A strict-correlation bound on the ground state of three electrons hopping on 7 sites of a body-centred cubic lattice

A finite lattice model has three spin-polarized electrons, at most one per site. With coordinates in units of 1/√3, the sites are A (2,1,0), B (1,0,1), C (3,2,1), D (0,1,2), E (2,1,2), F (4,3,2), G (1,0,3). The softened Coulomb pair energy 200/√(r² + 1) is rounded to w = 141, 131, 104, 93, 89, 74, 72 at squared distances r² = 1, 4/3, 8/3, 11/3, 4, 19/3, 20/3. An attraction −w to each of A and B (−200 on the site itself) gives the rounded site energies v = A −341, B −341, C −245, D −245, E −272, F −163, G −224. With n_i counting the particles on site i, the Hamiltonian is Ĥ = T + Σ v_i n_i + W, where W is the total repulsion and T hops with amplitude −t = −8 along the bonds AB, AC, BD, BE, CE, CF, DG, EG. E₀ is its lowest eigenvalue.

Bounds are rounded outwards (lower ones down, upper ones up). Gaps come from the printed numbers.

The pair energies are
    B   C   D   E   F   G
A 141 141 104 131  89  93
B     104 141 141  74 131
C          93 141 141  89
D             131  72 141
E                 104 141
F                      74

Upper bounds. Without hopping, a best configuration (list of occupied sites) is ABC, with repulsion 141 + 141 + 104 = 386 and site energy −927, so E₀ ≤ −541. A trial vector from diagonalizing 35 states gives E₀ ≤ −556.820, with ⟨n⟩ = A 0.99, B 0.98, C 0.27, D 0.08, E 0.33, F 0.09, G 0.26. Gaps are relative to the 15.820 that hopping gains.

Lower bounds. For any potential u, Ĥ = (T + Σ (v_i + u_i) n_i) + (W − Σ u_i n_i). The first part describes free fermions, and is at least the sum of its lowest filled levels, which are rounded down here. The second is classical, and is at least its minimum over the 35 configurations.
1. Take u = 0. The filled levels sum to −350.109 − 334.147 − 274.499 = −958.755. The classical minimum is 256, at AFG. So E₀ ≥ −702.755 (gap 922%).
2. Take u = −v, which leaves bare hopping. The filled levels sum to −19.790 − 10.019 − 4.473 = −34.282. The classical minimum is 386 − 927 = −541, at ABC (tied with ABD, ABE, ABF and ABG). So E₀ ≥ −575.282 (gap 117%).
3. Take the mean field of the trial occupations, Σ_{j≠i} w_ij ⟨n_j⟩, rounded and shifted: u = (2, 8, 73, 95, 104, 0, 51). The filled levels sum to −345.038 − 328.085 − 183.045 = −856.168. The classical minimum is 365 − 272 = 93, at CDE. So E₀ ≥ −763.168 (gap 1304%).
4. Maximize over u, which is Kohn–Sham theory with the strictly correlated functional, and round: u = (130, 130, 82, 82, 109, 0, 61). The filled levels sum to −220.922 − 205.114 − 175.434 = −601.470. The classical minimum is 386 − 342 = 44, at ABC (tied with ABD, ABE, ABF, ABG, ACD and BCD). So E₀ ≥ −557.470 (gap 4.1%).

Before u is rounded, mixtures of the free ground states and of the classical minima share one density, A 0.98, B 0.97, C 0.29, D 0.08, E 0.33, F 0.11, G 0.25 (uncertified; rounding makes them total 3.01). The determinant of the filled levels is itself a trial state, with energy at most −556.3. The gap of 0.650 has two sources: the trial vector lies 0.244 above step 4's sum of levels and 0.406 above its classical minimum. Eight of the vector's likeliest configurations are
configuration | repulsion W | Σu | W − Σu above its minimum | probability
ABE | 141 + 131 + 141 = 413 | 369 | 0 | 0.317
ABC | 141 + 141 + 104 = 386 | 342 | 0 | 0.251
ABG | 141 + 93 + 131 = 365 | 321 | 0 | 0.247
ABF | 141 + 89 + 74 = 304 | 260 | 0 | 0.089
ABD | 141 + 104 + 141 = 386 | 342 | 0 | 0.063
ACD | 141 + 104 + 93 = 338 | 294 | 0 | 0.0070
BCG | 104 + 131 + 89 = 324 | 273 | 7 | 0.0055
BCE | 104 + 141 + 141 = 386 | 321 | 21 | 0.0042

Changing the hopping, with u optimized anew and each gap relative to that hopping's gain:
t | E₀ ≥, with u = 0 | E₀ ≥, best u | E₀ ≤ | gap
3 | −698.8 | −546.566 | −546.473 | 1.7%
8 | −702.8 | −557.470 | −556.820 | 4.1%
30 | −747.2 | −627.67 | −620.99 | 8.4%
80 | −920.8 | −832.08 | −820.19 | 4.3%
300 | −1841.2 | −1769.46 | −1755.29 | 1.2%